Certified correlations of the spin-½ Heisenberg dimer–plaquette chain

Each cell n ∈ ℤ has spins aₙ, bₙ, cₙ and dₙ of length ½ (ħ = 1), and

H = Σₙ [aₙ·bₙ + aₙ·cₙ + bₙ·dₙ + cₙ·dₙ + 0.5 bₙ·cₙ + 0.25 dₙ·aₙ₊₁].

Bound the mean of O = aₙ·dₙ, averaged over n, in every ground state, and then other correlations.

Bounds, including those on probabilities, are rounded outwards (lower ones down, upper ones up). Widths and probabilities come from the printed bounds.

The spectrum of O runs from −0.75 to 0.25. A matrix-product state of bond dimension χ = 16 has energy at most U = −1.879893 per cell. A ground state of H is a trial state for H + tΣₙO, so if that operator's energy is at least L(t), then t⟨O⟩ ≥ L(t) − U.

For t = 1, that operator is the sum of the translates of

K = a₂·b₂ + a₂·c₂ + b₂·d₂ + c₂·d₂ + 0.5 b₂·c₂ + 0.125 d₁·a₂ + 0.125 d₂·a₃ + a₂·d₂.

The sectors of K begin at −1.629 for total spin 0, −1.632004 for 1, −0.627 for 2 and 1.4375 for 3. So ⟨O⟩ ≥ (−1.633 + 1.879893)/1 ≥ 0.246.

Averaged over translations, any state's density matrix on the consecutive sites c₁, d₁, a₂, b₂, c₂, d₂, a₃, b₃, c₃, d₃, a₄ (written c₁…a₄) has equal marginals on its first and last seven spins. Minimizing the energy over all such matrices, at round values of t picked with hindsight from the optimization below, gives:

t | L(t) | ⟨O⟩
−1 | −2.12934 | ≤ 0.24945
−0.5 | −2.00459 | ≤ 0.24940
−0.2 | −1.929772 | ≤ 0.24940
0.1 | −1.855005 | ≥ 0.24888
0.2 | −1.830095 | ≥ 0.24899
0.5 | −1.75542 | ≥ 0.24894

With t optimized for each side, and shown rounded, the interval closes as follows. Each row rests on separate certificates, which are not printed. At infinite t, H drops out, which leaves a bound on O alone, such as an end of its spectrum. Widths are fractions of the operator's spectral range.

best cluster tried of each length, by L(0) | L(0) | best t (lower, upper) | ⟨O⟩ | width | time
a₁…a₂ | −1.8858 | 1.01, −∞ | 0.2417 to 0.25 (valid, but perhaps not optimal) | 0.83% | 0.6 s
d₁…a₃ | −1.8812 | 1.1, −∞ | 0.2479 to 0.25 | 0.21% | 0.06 s
a₁…c₂ | −1.8812 | 1.0, −∞ | 0.2478 to 0.25 | 0.22% | 0.08 s
a₁…d₂ | −1.8812 | 1.1, −∞ | 0.2479 to 0.25 | 0.21% | 0.1 s
a₁…a₃ | −1.88004 | 0.53, −0.985 | 0.24879 to 0.24964 | 0.085% | 0.3 s
a₁…b₃ | −1.879967 | 0.41, −0.61 | 0.24886 to 0.24947 | 0.061% | 0.6 s
c₁…a₄ | −1.879921 | 0.268, −0.339 | 0.24900 to 0.24937 | 0.037% | 3 s

Without any U, c₁…a₄ allows −0.75 to 0.25; with U = −0.937 (χ = 1), −0.380 to 0.25; with U = −1.598 (χ = 2), 0.060 to 0.25; with U = −1.87973 (χ = 4), 0.24863 to 0.24961.

The same method bounds other means. The last two columns, from the density matrix that gives L(0) and from the trial state, are uncertified.

operator | spectral range | proved on c₁…a₄ | width | at L(0) | trial state
aₙ·bₙ | 1 | −0.5025 to −0.4949 | 0.76% | −0.4987 | −0.4987
bₙ·cₙ | 1 | 0.24997 to 0.25 | 0.0030% | 0.25000 | 0.25000
dₙ·aₙ₊₁ | 1 | −0.0436 to −0.0372 | 0.64% | −0.0404 | −0.0401
cₙ·aₙ₊₁ | 1 | 0.0257 to 0.0319 | 0.62% | 0.0288 | 0.0284
aₙ·dₙ | 1 | 0.24900 to 0.24937 | 0.037% | 0.24920 | 0.24918
cₙ·bₙ₊₁ | 1 | −0.0263 to −0.0195 | 0.68% | −0.0229 | −0.0221
aₙ·aₙ₊₁ | 1 | −0.0225 to −0.0162 | 0.63% | −0.0193 | −0.0188
aₙ·bₙ₊₁ | 1 | 0.0123 to 0.0187 | 0.64% | 0.0155 | 0.0145
dₙ·aₙ₊₂ | 1 | −0.001 to 0.012 | 1.3% | 0.008 | 0.002

These averages over n have consequences. The spins aₙ and bₙ are entangled for at least some n, as −0.4949 < −0.25, the limit for separable states, and form a singlet with mean probability 74.4 to 75.3%. The term 0.5 bₙ·cₙ has a positive mean energy, at least 0.124. The sign of ⟨dₙ·aₙ₊₂⟩ stays open.